64 particles with the screened vortex repulsion K₀(2r) in a periodic 2D cell

64 identical classical particles lie in a periodic cell of area 64, which is a 60° rhombus. They and their images interact by v(r) = K₀(2r). Enclose e₀, the least value of the energy per particle e.

Bounds, including the one on the difference from the infinite crystal, are rounded outwards (lower ones down, upper ones up). Gaps come from the printed bounds.

The edges are 8.597, 8.597, and the wave exp(2πik·x) with indices (n₁ n₂) has k² = q/55.426, where q = n₁² + n₂² − n₁n₂. Take Ewald's split v = s + w with s = ∫ exp(−τr²) exp(−1/τ) dτ/(2τ) over τ > π, and let a hat denote the Fourier transform. Then e = b + ½ Σ s(r) + ½ Σ m ŵ(k). The first sum is over a particle's partners and images, averaged over particles, and the second over k ≠ 0, with m = |Σ exp(2πik·x)|²/4096. The constant is b = [ŵ(0) − w(0)]/2 = 0.35573487. Both sums are nonnegative, so e₀ ≥ 0.3557.

A Bravais lattice fits if its reciprocal basis has integer indices with determinant ±64. The best found are:
basis | q | first three r (partners) | ½ Σ s | ½ Σ m ŵ | e, at most
(8 0) (0 8) | 64, 64 | 1.075 (6), 1.861 (6), 2.149 (6) | 0.0068521 | 0.0073514 | 0.3699384
(1 8) (8 0) | 57, 64 | 1.014 (2), 1.075 (2), 1.148 (2) | 0.007262 | 0.007806 | 0.370803
(2 8) (8 0) | 52, 64 | 0.969 (2), 1.075 (2), 1.231 (2) | 0.00826 | 0.00892 | 0.37292
(6 8) (5 −4) | 52, 61 | 0.969 (2), 1.049 (2), 1.295 (2) | 0.00855 | 0.00924 | 0.37353
None of 304 numerical descents beats the first.

Following Delsarte and Yudin, move a function g(x) = Σ g_k cos(2πk·x)/64 from the first sum to the second. Both stay nonnegative if g lies below s summed over images and g_k ≥ −ŵ(k), and the bound rises by [g₀ − g(0)]/2. Linear programs find g, and Taylor bounds on boxes prove the inequality. Gaps are relative to the 0.0142 between b and the upper bound. Unused waves have g_k = 0, so their ½ Σ m ŵ is dropped, which is listed for the best trial on the same scale. The relaxed (dual) optimum can give an unused wave an impossible m ≤ −0.002, and the first with k² < 5.5 is named.
q up to | waves | lower bound | gap | dropped | violated | seconds
16 | 60 | 0.3565 | 95% | 52% | m(5 3) = −0.23 | 0.2
37 | 138 | 0.36098 | 63% | 52% | m(7 5) = −0.28 | 0.3
61 | 222 | 0.36242 | 53% | 52% | m(10 6) = −0.098 | 0.4
124 | 450 | 0.3698491 | 0.63% | under 0.1% | m(13 7) = −0.032 | 0.8 (second of two passes)
183 | 672 | 0.3699354 | 0.021% | under 0.1% | – | 2.3 (second of two passes)
279 | 1026 | 0.3699372 | 0.0085% | under 0.1% | – | 2.6
So 0.3699372 ≤ e₀ ≤ 0.3699384. The smallest gaps also reflect the solver's tolerance, which tightens from row to row.

Some waves of the best certificate, with m averaged over those related by symmetry (uncertified; 0 means zero within the solvers' tolerance):
indices | number | q | k | ŵ | ŵ + g_k | m, relaxed | m, trial
(1 1) | 6 | 1 | 0.134 | 0.916 | 0.926 | 0 | 0
(2 1) | 6 | 3 | 0.233 | 0.628 | 0.635 | 0 | 0
(2 2) | 6 | 4 | 0.269 | 0.532 | 0.537 | 0 | 0
(7 5) | 12 | 39 | 0.839 | 0.0158 | 0.00814 | 0 | 0
(7 6) | 12 | 43 | 0.881 | 0.0115 | 0.00470 | 0 | 0
(8 4) | 6 | 48 | 0.931 | 0.00788 | 0.00217 | 0 | 0
(7 7) | 6 | 49 | 0.940 | 0.00731 | 0.00180 | 0 | 0
(8 5) | 12 | 49 | 0.940 | 0.00731 | 0.00182 | 0 | 0
(8 6) | 12 | 52 | 0.969 | 0.00584 | 0.0010 | 0 | 0
(8 7) | 12 | 57 | 1.014 | 0.00405 | 0.00028 | 0 | 0
(9 5) | 12 | 61 | 1.049 | 0.00303 | 3.9×10⁻⁵ | 0 | 0
(9 6) | 12 | 63 | 1.066 | 0.00263 | 0 | 0.0012 | 0
(8 8) | 6 | 64 | 1.075 | 0.00245 | 0 | 0.997 | 1
(9 7) | 12 | 67 | 1.099 | 0.00198 | 0 | 0.00044 | 0
(9 8) | 12 | 73 | 1.148 | 0.00130 | 0.00014 | 0 | 0
(10 5) | 6 | 75 | 1.163 | 0.00113 | 0.00018 | 0 | 0
(10 6) | 12 | 76 | 1.171 | 0.00106 | 0.00020 | 0 | 0
(10 7) | 12 | 79 | 1.194 | 0.000861 | 0.00028 | 0 | 0
(9 9) | 6 | 81 | 1.209 | 0.000751 | 0.00038 | 0 | 0
(10 8) | 12 | 84 | 1.231 | 0.000613 | 0.00043 | 0 | 0

The infinite triangular crystal has e = 0.36993833. The trial matches that, and nothing in this cell is more than 1.2×10⁻⁶ lower.